Ising model on the Kekulé-distorted honeycomb lattice, with J₁, J₂, J₄, J₅ and J₆

The infinite Kekulé-distorted honeycomb lattice has sites (0,−2), (2,−2), (−2,0), (2,0), (−2,2), (0,2), repeated with periods (7,0) and (0,7), with metric R² = x² + xy + y². Each site has a spin σ = ±1, and H = Σ J σᵢσⱼ, counting each pair once, with couplings labelled by symmetry class.

class | R² | example | pairs per site
1 | 4 | (2,0) to (0,2) | 1
2 | 9 | (2,0) to (5,0) | 1/2
4 | 16 | (−2,0) to (2,0) | 1/2
5 | 19 | (5,0) to (0,2) | 2
6 | 25 | (0,2) to (5,2) | 1

Bound the ground-state energy per site, E₀, for (J₁, J₂, J₄, J₅, J₆) = (−4, 1, 1, 1, 1), (−4, −1, 2, 2, 1), (6, −6, 6, 6, 5) and (20, 12, −13, 8, 19).

With spatial averages C = ⟨σᵢσⱼ⟩, the energy per site is E = J₁C₁ + (1/2)J₂C₂ + (1/2)J₄C₄ + 2J₅C₅ + J₆C₆. An inequality that holds in every state of a small cluster can be averaged over all the cluster's symmetry images. That makes it a linear constraint on these moments in any configuration, periodic or not. Below, a, b, c, … are the values on a cluster's sites, in order, and brackets give the classes of their pairs. Each step adds a constraint that the last optimum violates, and minimizes E again. The steps were picked from a wider search, with the final certificate known.

For (−4, 1, 1, 1, 1), E = −4C₁ + (1/2)C₂ + (1/2)C₄ + 2C₅ + C₆. Term by term, E ≥ −8 at the moments (C₁, C₂, C₄, C₅, C₆) = (1, −1, −1, −1, −1).
On the equilateral triangle a (5,0), b (0,2), c (2,5) [all pairs in class 5], ⟨(a+b+c)²⟩ = 3 + 6C₅ ≥ 1, as the sum is odd, so L₁ = 1 + 3C₅ ≥ 0. It was −2 at the last optimum; now linear programming gives E ≥ −20/3 at (1, −1, −1, −1/3, −1).
On the triangle a (2,0), b (0,2), c (5,2) [ab in class 1; ac in 5; bc in 6], (b+c−a)² ≥ 1 gives L₂ = 1 − C₁ − C₅ + C₆ ≥ 0. It was −2/3; now E ≥ −6 at (1, −1, −1, −1/3, −1/3).
On (2,0), (5,0), (0,2) [ac in 1; ab in 2; bc in 5], (a+b−c)² ≥ 1 gives L₃ = 1 − C₁ + C₂ − C₅ ≥ 0. It was −2/3; now E ≥ −17/3 at (1, −1/3, −1, −1/3, −1/3).
On a (−2,0), b (−2,2), c (0,2), d (2,0) [ab, bc, cd in 1; da in 4], one of a = b, b = c, c = d, d ≠ a must fail. Their failure rates obey 3(1 − C₁)/2 + (1 + C₄)/2 ≥ 1, or L₄ = 2 − 3C₁ + C₄ ≥ 0. It was −2; now E ≥ −14/3 at (1, −1/3, 1, −1/3, −1/3).
The certificate is E + 14/3 = (7/6)L₁ + L₂ + (1/2)L₃ + (1/2)L₄ + (1 − C₁), in which no term is negative. From above, a search of periodic cells suggests σ = −1 only where y ≡ 0 mod 2 (12-site cell). Per cell 0 of 12, 4 of 6, 0 of 6, 16 of 24 and 8 of 12 pairs are antiparallel, which matches the optimum, so E₀ = −14/3.
Relative to the ordering energy (a uniformly random configuration’s energy minus this one’s), 14/3, the gap went 71%, 43%, 29%, 21%, 0, and dropping one constraint reopens it to 50% (L₁), 14% (L₂), 7.1% (L₃) or 21% (L₄). For general couplings the multipliers are (J₂ + 4J₅ + 2J₆)/6 on L₁, J₆ on L₂, J₂/2 on L₃, J₄/2 on L₄ and (−2J₁ − J₂ − 3J₄ − 2J₆)/2 on (1 − C₁). Varying J₆ alone, the proof holds for 0 ≤ J₆ ≤ 2.

For (−4, −1, 2, 2, 1), E = −4C₁ − (1/2)C₂ + C₄ + 4C₅ + C₆. With L₁ to L₄, E ≥ −31/6 at (1, 1, 1, −1/3, −1/3).
On the sites of L₃, (b+c−a)² ≥ 1 gives L₅ = 1 − C₁ − C₂ + C₅ ≥ 0. It was −4/3; now E ≥ −29/6 at (1/3, 1/3, −1, −1/3, −1).
The certificate is E + 29/6 = (4/3)L₁ + (1/2)L₂ + L₄ + (1/2)L₅ + (1/2)(1 + C₆). Take σ = −1 only where 2x + y ≡ 2, 3, 4, 5 mod 14 (12-site cell). Per cell 4 of 12, 2 of 6, 6 of 6, 16 of 24 and 12 of 12 pairs are antiparallel, which matches the optimum, so E₀ = −29/6.
Relative to the ordering energy, 29/6, the gap went 6.9%, 0, and dropping one constraint reopens it to 55% (L₁), 6.9% (L₂), 34% (L₄) or 6.9% (L₅). As C₂ = 1/3 + (2/3)L₁ + L₂ − L₅ − (1 + C₆), any configuration within ε of E₀ has 1/3 − 2ε ≤ C₂ ≤ 1/3 + 2ε.

For (6, −6, 6, 6, 5), E = 6C₁ − 3C₂ + 3C₄ + 12C₅ + 5C₆. With L₁ to L₅, E ≥ −21 at (−1, 1, −1, −1/3, −1).
On the sites of L₂, (a+b+c)² ≥ 1 gives L₆ = 1 + C₁ + C₅ + C₆ ≥ 0. It was −4/3; now E ≥ −43/3 at (−1, 1, −1, −1/3, 1/3).
On the sites of L₃, (a−b+c)² ≥ 1 gives L₇ = 1 + C₁ − C₂ − C₅ ≥ 0. It was −2/3; now E ≥ −41/3 at (−1/3, 1, −1, −1/3, −1/3).
The certificate is E + 41/3 = (8/3)L₁ + 5L₆ + L₇ + 2(1 − C₂) + 3(1 + C₄). Take σ = −1 only at (−2,−5), (7,−5), (−5,−2), (7,−2), (2,0), (5,0), (−2,2), (0,2), (−5,5), (0,5), (2,7), (5,7), with periods (14,0), (0,14) (24-site cell). Per cell 16 of 24, 0 of 12, 12 of 12, 32 of 48 and 16 of 24 pairs are antiparallel, which matches the optimum, so E₀ = −41/3.
Relative to the ordering energy, 41/3, the gap went 54%, 4.9%, 0, and dropping one constraint reopens it to 39% (L₁), 39% (L₆) or 4.9% (L₇). The simpler choice of σ = −1 only where 2x + y ≡ 2, 5, 10, 11 mod 14 (12-site cell) has moments (−1, 1/3, −1, −1/3, 1/3), so the certificate's nonzero term is 1 − C₂ = 2/3, and it lies 2·(2/3) = 4/3 above the lower bound.

For (20, 12, −13, 8, 19), E = 20C₁ + 6C₂ − (13/2)C₄ + 16C₅ + 19C₆. With L₁ to L₇, E ≥ −71/2 at (−1, −1, 1, 1, −1).
On a (−2,0), b (2,0), c (0,2), d (−2,2) [bc, cd, da in 1; ab in 4], one of a = b, b ≠ c, c ≠ d, d ≠ a must fail. Their failure rates obey (1 − C₄)/2 + 3(1 + C₁)/2 ≥ 1, or L₈ = 2 + 3C₁ − C₄ ≥ 0. It was −2; now E ≥ −197/6 at (−1/3, −1, 1, 1/3, −1).
On (2,0), (5,0), (0,5) [ab in 2; ac in 5; bc in 6], (a+b+c)² ≥ 1 gives L₉ = 1 + C₂ + C₅ + C₆ ≥ 0. It was −2/3; now E ≥ −173/6 at (−1/3, −1/3, 1, 1/3, −1).
On a (2,−2), b (−2,2), c (0,5), d (5,0) [ab in 4; bc, da in 5; cd in 6], one of a = b, b = c, c ≠ d, d = a must fail. Their failure rates obey (1 − C₄)/2 + 2(1 − C₅)/2 + (1 + C₆)/2 ≥ 1, or L₁₀ = 2 − C₄ − 2C₅ + C₆ ≥ 0. It was −2/3; now E ≥ −169/6 at (−1/3, −1/3, 1, 1/9, −7/9).
On a (2,0), b (5,0), c (0,2), d (5,2), e (0,5) [ac, bd in 1; ab, ce in 2; ad, ae, bc, de in 5; be, cd in 6], ⟨(a+b+c+d+e)²⟩ = 5 + 4C₁ + 4C₂ + 8C₅ + 4C₆ ≥ 1, so L₁₁ = 1 + C₁ + C₂ + 2C₅ + C₆ ≥ 0. It was −2/9; now E ≥ −161/6 at (−1/3, −1/9, 1, 1/9, −7/9).
On a (2,7), b (−2,7), c (−2,2), d (2,−2), e (7,−2), f (7,2) [ab, cd, ef in 4; bc, de, fa in 6], one of a = b, b ≠ c, c = d, d ≠ e, e = f, f ≠ a must fail. Their failure rates obey 3(1 − C₄)/2 + 3(1 + C₆)/2 ≥ 1, or L₁₂ = 4 − 3C₄ + 3C₆ ≥ 0. It was −4/3; now E ≥ −103/4 at (−1/2, −1/3, 1/2, 1/3, −5/6).
On a (2,−2), b (7,−2), c (2,0), d (5,0), e (−2,2), f (0,2), g (5,2), k (0,5), l (2,5), add these lines, whose means follow the arrows:
  bd + dg + ef + kl → 4C₁
  −2ae → −2C₄
  ck + df − (bc + ek) → 0, in class 5
  2ab + cl + fg → 4C₆
  bg − ce → 0, in a further class 3, with R² = 12
  bf − el → 0, in a further class 7, with R² = 37
  de − bl → 0, in a further class 8, with R² = 39
  eg − bk → 0, in a further class 9, with R² = 49
Over 2⁹ states the least sum is −6, so L₁₃ = 3 + 2C₁ − C₄ + 2C₆ ≥ 0. It was −1/6; now E ≥ −151/6 at (−7/15, −1/5, 3/5, 1/5, −11/15).
On a (0,−2), b (2,−2), c (7,−2), d (9,−2), e (−2,0), f (2,0), g (5,0), k (9,0), l (−2,2), m (0,2), o (5,2), p (7,2), r (0,5), s (2,5), t (−2,7), u (2,7), v (−2,9), w (0,9), add:
  2(ab + cd + el + fm + go + kp + rs + tv + uw) + ae + bf + cg + dk + lm + op + rt + su + vw → 27C₁
  −(am + do + ef + gk + rw + sv) − 2(bl + cp + tu) → −12C₄
  4(bc + lt + pu) + fs + gr + mo → 15C₆
  ag + df + er + ks + mv + ow − (br + cs + fp + gl + mu + ot) → 0, in class 8
  ac + bd + et + ku + lv + pw − (bs + cr + fu + gt + lo + mp) → 0, in class 9
Over 2¹⁸ states the least sum is −30, so L₁₄ = 10 + 9C₁ − 4C₄ + 5C₆ ≥ 0. It was −4/15; now E ≥ −1049/42 at (−3/7, −5/21, 11/21, 5/21, −17/21).
The certificate is E + 1049/42 = 4L₆ + 6L₁₁ + (13/21)L₁₂ + (25/14)L₁₃ + (5/7)L₁₄. Take σ = −1 only where 4x − y ≡ 1, 3, 5, 9, 10, 11, 12, 16, 18, 20, 22, 27 mod 28 (24-site cell). Per cell 16 of 24, 8 of 12, 4 of 12, 16 of 48 and 24 of 24 pairs are antiparallel, and the moments are (−1/3, −1/3, 1/3, 1/3, −1), so −1049/42 ≤ E₀ ≤ −49/2. The gap, (5/7)·(2/3) = 10/21, comes from L₁₄ = 2/3. The search did not close it.
Relative to the ordering energy, 49/2, the gap went 45%, 34%, 18%, 15%, 9.5%, 5.1%, 2.7%, 1.9%, and dropping one constraint widens it to 11% (L₆), 9.5% (L₁₁), 5.1% (L₁₂), 2.6% (L₁₃) or 2.7% (L₁₄). The simpler choice of σ = −1 only where 2x − y ≡ 1, 2, 6, 8, 12, 13 mod 14 (12-site cell) has moments (−1/3, 1/3, 1, −1/3, −1/3), so the certificate's nonzero terms are L₁₃ = 2/3 and L₁₄ = 4/3, and it lies (25/14)·(2/3) + (5/7)·(4/3) = 15/7 above the lower bound.

The searches whose results were kept took 1 s.